Temple's bound with a proved gap for a 16-site piece of the square lattice in the Hubbard model

The sites, with one orbital each, lie on a square grid:

     1   2
 3   4   5   6   7
 8   9  10  11  12
        13  14
        15  16

The 22 nearest-neighbour bonds are 1–2, 3–4–5–6–7, 8–9–10–11–12, 13–14, 15–16, 1–4, 2–5, 3–8, 4–9, 5–10, 6–11, 7–12, 10–13, 11–14, 13–15 and 14–16. The Hamiltonian is H = −t Σ hᵢⱼ + U Σ nᵢ↑nᵢ↓, where hᵢⱼ = Σσ (c†ᵢσ cⱼσ + h.c.) hops along a bond. Here t = 1 and U = 8, so energies are in units of t.

With four electrons and total spin 0, this finite lattice model has 5,440 multiplets, with energies E₀ ≤ E₁ ≤ …. We bound E₀ from both sides, using only products of the Hamiltonian with vectors.

Bounds are rounded outwards: lower ones (including Temple's ρ) down, and upper ones (the mean energies) up. Differences and percentages come from the printed numbers.

Temple's inequality says that a state with mean energy m and variance σ² gives E₀ ≥ m − σ²/(ρ − m), provided that m < ρ ≤ E₁. It follows from ⟨(H − E₀)(H − ρ)⟩ ≥ 0. A Ritz value for E₁ is an upper bound, so it can't serve as ρ. But the repulsion is positive, so no level Eⱼ falls as U grows, and at U = 0 all are known. The one-electron levels are ±3.0836, ±2.3312, ±1.8878, ±1.4201, ±1.0460, ±0.5238, ±0.3280 and 0 (twice). Listing their occupations from the lowest up, the free singlets begin:

level | occupations | energy
E₀ | 22 | −10.8296
E₁ | 211 | −10.3862
E₂ | 202 | −9.9428
E₃ | 2101 | −9.9185
E₄ | 121 | −9.6338
E₅ | 21001 | −9.5444

The free E₁ gives ρ = −10.387, but at U = 8 the best trial state has m = −9.818479, which is above it. So start from E₅ ≥ −9.545 and raise U in steps, with the start and the steps planned from the numerical low spectrum up to the final U. Eⱼ ≥ x means that at most j levels lie below x, so finding i of them in a window under x leaves at most j − i below the window, there and at all larger U. Residuals verify each value to 10⁻⁴ (0.1 s in all, without the planning).

U | known | eigenvalues found below that | conclusion
0.25 | E₅ ≥ −9.545 | −9.5607 | E₄ ≥ −9.561
1.35 | E₄ ≥ −9.561 | −9.5720, −9.6185 | E₂ ≥ −9.619
4.3 | E₂ ≥ −9.619 | −9.6267 | E₁ ≥ −9.627

So ρ = −9.627 is valid at U = 8, whereas such a chain from E₃ or E₄ is estimated to end near −9.94 or −9.70. The trial states are Lanczos vectors grown from the free ground singlet, which has Σ⟨nᵢ↑nᵢ↓⟩ = 0.00906 + 0.00484 + 0.00968 + 0.07665 + 0.03493 + 0.00889 + 0.00137 + 0.00491 + 0.01992 + 0.03058 + 0.04929 + 0.00374 + 0.02001 + 0.03465 + 0.00450 + 0.00607 = 0.31909, and so m ≈ −10.8296 + 8×0.31909. The tridiagonal matrix begins with −8.28, 3.32, 9.58, 4.06, 3.57 on its diagonal and 4.07, 4.82, 9.83, 5.35 beside it. Lehmann's bound is Temple's for the vector of the same Krylov space that makes it highest. Widths are shares of the 1.54 that m gains in all.

Lanczos steps | m ≥ E₀ | σ² | ρ − m | Temple | width | Lehmann | width
0 | −8.276 | 16.6 | −1.351 | no bound | – | no bound | –
1 | −9.565 | 2.11 | −0.062 | no bound | – | no bound | –
2 | −9.6839 | 0.640 | 0.0569 | −21.0 | 735% | −19.1 | 611%
3 | −9.7592 | 0.251 | 0.1322 | −11.66 | 123% | −11.10 | 87%
4 | −9.784 | 0.137 | 0.157 | −10.66 | 57% | −10.28 | 32%
6 | −9.8090 | 0.0328 | 0.1820 | −9.99 | 12% | −9.903 | 6.1%
8 | −9.8149 | 0.0123 | 0.1879 | −9.881 | 4.3% | −9.843 | 1.8%
10 | −9.8172 | 0.00461 | 0.1902 | −9.842 | 1.6% | −9.8269 | 0.63%
12 | −9.8181 | 0.00132 | 0.1911 | −9.8251 | 0.45% | −9.8212 | 0.20%
15 | −9.81842 | 0.000179 | 0.19142 | −9.81936 | 0.061% | −9.81886 | 0.029%
20 | −9.818472 | 0.000026 | 0.191472 | −9.81861 | 0.0090% | −9.818510 | 0.0025%
25 | −9.818479 | 0.0000025 | 0.191479 | −9.818493 | 0.00091% | −9.818483 | 0.00026%

Taking E₀ ≈ −9.818479, after six steps the upper bound is off by 0.0095 and Temple's by 0.17. The inequality allows the admixed states to sit at ρ, 0.191 above E₀, while their typical excitation energy σ²/(m − E₀) is 0.0328/0.0095 ≈ 3.5. The numerical E₁ ≈ −9.386 in place of ρ would narrow Temple's last bracket by a factor of 2.26. Temple's last bound is −9.818493, and Lehmann's best gives −9.818483 ≤ E₀ ≤ −9.818479. This singlet is nondegenerate, with the next at least 0.191479 higher.